6 repelling beads joined by 6 springs

Classical beads a to f move in three dimensions. Each of the springs ab, ac, bc, cd, cf, de has the energy r²/2, and each of the 15 pairs of beads adds 1/r, r being their distance. Springs can cross. Enclose the lowest energy E₀.

Bounds are rounded outwards (lower ones down, upper ones up), the best c down, and energies in other dimensions up. Gaps come from the printed bounds.

For any w > 0, 1/r ≥ m(w) − wr²/2 with m = (3/2)w^(1/3), and equality at w = 1/r³. Giving each pair a weight w leaves Σ m(w) plus a quadratic form in the positions, with the matrix Ω = L − L(w), where L is the springs' graph Laplacian and L(w) that of the weights. So Ω ⪰ 0 proves E₀ ≥ Σ m(w).

Equal weights. The degrees are 2, 2, 4, 2, 1, 1, and det(λ − L) = λ(λ − 1)(λ − 3)(λ³ − 8λ² + 16λ − 6). Its lowest nonzero root, 0.48586, must cover the eigenvalue 6w of L(w), so w = 0.08097 (rounded down) and E₀ ≥ 9.73.

Paths. There are 6, 6, 3 pairs at graph distances D = 1, 2, 3. Try w = c/D³. By Cauchy–Schwarz a pair's r² is at most D times the sum of r² along a shortest path, so it loads each spring there by c/D², shared equally among such paths. The loads, divided by c, are
cd: 1 + 4/4 + 3/9 = 2.3333
cf: 1 + 3/4 + 1/9 = 1.8611
ac bc: 1 + 2/4 + 1/9 = 1.6111
de: 1 + 1/4 + 3/9 = 1.5833
ab: 1
Loads up to 1 keep Ω ⪰ 0, so c ≈ 0.4286. The unrounded c gives m ≈ 1.1309, 0.5655, 0.3770 and E₀ ≥ 11.30. Testing Ω directly allows c = 0.5429, for 12.23.

Free weights. E is convex in the Gram matrix of the beads, so its minimum in 5 dimensions is easy to find, and its unrounded distances give the best w, here rounded down.
pairs | D | r | w | m
ab | 1 | 0.972 | 1.08 | 1.53898
ac bc | 1 | 1.179 | 0.61 | 1.27214
cd | 1 | 1.417 | 0.351 | 1.05810
cf | 1 | 1.260 | 0.499 | 1.18976
de | 1 | 1.155 | 0.648 | 1.29802
ad bd | 2 | 2.347 | 0.0773 | 0.63898
af bf | 2 | 2.071 | 0.112 | 0.72304
ce | 2 | 2.572 | 0.0587 | 0.58296
df | 2 | 2.156 | 0.0998 | 0.69577
ae be | 3 | 3.441 | 0.0245 | 0.43566
ef | 3 | 3.179 | 0.0311 | 0.47171
Ω has the diagonal 0.096, 0.096, 1.871, 0.747, 0.213, 0.146, and exact elimination finds only the positive pivots 0.1, 0.03, 0.145, 0.03, 0.0004. So E₀ ≥ 12.9749. Weights of 14 digits (<0.01 s) give 12.983863, and with the best of 150 descents in 3D,
12.983863 ≤ E₀ ≤ 12.983864.

Relative to the upper bound, the gap is 25% with equal weights, 13% with paths, 5.8% with the best c and under 0.0001% with free weights. The relaxed optimum spans 3 dimensions (numerically), with Σx² = 9.22, 2.52, 0.473 along its principal axes. The best energies found in 1D (14.3042) and in 2D (13.0195) obey the same bound.